The Ising ferromagnet in a field on a two-dimensional net with coordination 2 and 3, from its Lee–Yang zeros

The infinite net has sites A to E in each cell (r₁,r₂). The bonds are A–C, A–D, A–E(0,−1), B–C, B–D(−1,0), C–E, D–E and their translates, where a bare letter means cell 0. Relative to all spins up, each bond of unlike spins has weight u = e^(−2βJ) = 2/5, and each down spin z = e^(−2βh) = 1/3. Bound p = lim (ln Z)/N per site.

Bounds, including that on the zeros' angle, are rounded outwards (lower ones down, upper ones up). Gaps come from the printed numbers.

By Lee and Yang all zeros lie at z = e^(iθ), so p is the mean of g(x) = ½ ln(4/9 + (1/3)x) over x = 2 − 2cos θ in [0, 4], and g's derivatives alternate in sign. The cluster expansion p = Σ bₖzᵏ gives cₖ = ⟨cos kθ⟩ = −k bₖ, and then ⟨x⟩ = 2 − 2c₁, ⟨x²⟩ = 6 − 8c₁ + 2c₂, and so on.

A cell has one site of coordination 2 and four sites of coordination 3, seven bonds, no triangles and one four-ring. Expanding the density of down spins on Weitz's tree of self-avoiding walks gives, per cell of five sites:
5b₁ = u² + 4u³, so c₁ = −52/625
5b₂ = 2u³ + (9/2)u⁴ − 2u⁵ − 7u⁶, so c₂ ≈ −0.07762
5b₃ = 5u⁴ + 6u⁵ − (35/3)u⁶ − 24u⁷ + 7u⁸ + (58/3)u⁹, so c₃ ≈ −0.06719
5b₄ = u⁴ + 14u⁵ + 3u⁶ − 54u⁷ − (219/4)u⁸ + 70u⁹ + 113u¹⁰ − 30u¹¹ − (127/2)u¹², so c₄ ≈ −0.06782
5b₅ = 2u⁴ + 4u⁵ + 28u⁶ − 24u⁷ − 195u⁸ − 54u⁹ + (2156/5)u¹⁰ + 368u¹¹ − 403u¹² − 522u¹³ + 137u¹⁴ + (1144/5)u¹⁵, so c₅ ≈ −0.07657
5b₆ = u⁴ + 6u⁵ + 11u⁶ + 40u⁷ − (289/2)u⁸ − (1678/3)u⁹ + 287u¹⁰ + 1954u¹¹ + (1005/2)u¹² − 3056u¹³ − 2194u¹⁴ + (6772/3)u¹⁵ + (4821/2)u¹⁶ − 642u¹⁷ − (2623/3)u¹⁸, so c₆ ≈ −0.06441
The next cₖ are about −0.0471, −0.0403, −0.0341, −0.0250, −0.0107, −0.00253, 0.000561, 0.00413.

For k = 0, 1, …, the moments mₖ = ⟨xᵏ⟩ begin 1, 1354/625, 508622/78125, then about 21.6990, 75.9112, 273.160. The means of (4 − x)xᵏ begin 1146/625, 168378/78125, then about 4.34249, 10.8846, 30.4851. These means, and the rules and series below, use the unrounded cₖ.

A Gauss, Radau or Lobatto rule replaces the spectrum by a few weighted nodes with the same moments up to order K, fixing none, one or both ends of x's range as nodes. The others are the roots of a polynomial that is orthogonal under the weight which vanishes at those ends. The rule integrates a Hermite interpolant of g, whose remainder has one sign, so rules with a node at 0 give lower bounds and the others upper bounds.
K = 1: Lobatto gives (573/1250) g(0) + (677/1250) g(4) ≈ −0.1859 + 0.1558, so p ≥ −0.031.
   Gauss gives g(1354/625), so p ≤ 0.078.
K = 2: Radau gives 0.2791 g(0) + 0.7209 g(3.005) ≈ −0.1132 + 0.1330, so p ≥ 0.019.
   Radau gives 0.6492 g(1.175) + 0.3508 g(4) ≈ −0.058 + 0.101, so p ≤ 0.043.
K = 3: Lobatto gives 0.1910 g(0) + 0.538839 g(2.01485) + 0.2702 g(4) ≈ −0.07744 + 0.02958 + 0.07773, so p ≥ 0.0298.
   Gauss, from the roots of x² − 4.17975x + 2.54465, gives 0.47166 g(0.73972) + 0.52834 g(3.4400) ≈ −0.08716 + 0.12269, so p ≤ 0.0356.
K = 4: Radau, from the roots of x² − 5.0145x + 5.0531, gives 0.1386 g(0) + 0.42777 g(1.3968) + 0.43367 g(3.6177) ≈ −0.0562 − 0.0202 + 0.1086, so p ≥ 0.0322.
   Radau, from the roots of x² − 3.19502x + 1.38719, gives 0.36629 g(0.51823) + 0.42189 g(2.6768) + 0.211815 g(4) ≈ −0.08838 + 0.06122 + 0.06094, so p ≤ 0.0338.

Gaps are relative to the last row's midpoint, p ≈ 0.0332, and some odd K are skipped.
K | p ≥ | p ≤ | gap/p
5 | 0.03292 | 0.03333 | 1.2%
6 | 0.03309 | 0.03322 | 0.39%
7 | 0.033147 | 0.033180 | 0.099%
8 | 0.0331606 | 0.0331699 | 0.028%
10 | 0.03316570 | 0.03316651 | 0.0024%
12 | 0.033166143 | 0.033166216 | 0.00022%
13 | 0.033166173 | 0.033166196 | 6.9×10⁻⁵%
These rules and 14 exact moments took 0.4 s. Up to K = 1 the lower rules don't beat the trivial p ≥ 0. The cluster expansion begins with about 0.02773 + 0.004312 + 0.0008295 + 0.0002093 ≈ 0.03308. Over a range of z, until the bounds grow wide, K = 8 gives:
z | p ≥ | p ≤
1/10 | 0.008732 | 0.008733
1/4 | 0.023659 | 0.023661
1/3 | 0.033160 | 0.033170
1/2 | 0.05568 | 0.05601
3/4 | 0.0990 | 0.1089

The magnetization is M = ⟨(8/9)/(4/9 + (1/3)x)⟩. That function's derivatives have the opposite signs, so the K = 13 rules swap sides and give 0.91976599 ≤ M ≤ 0.91976660. The lowest node of the upper rule for p, x = 0.1365, proves that zeros come within 0.372 radians of z = 1.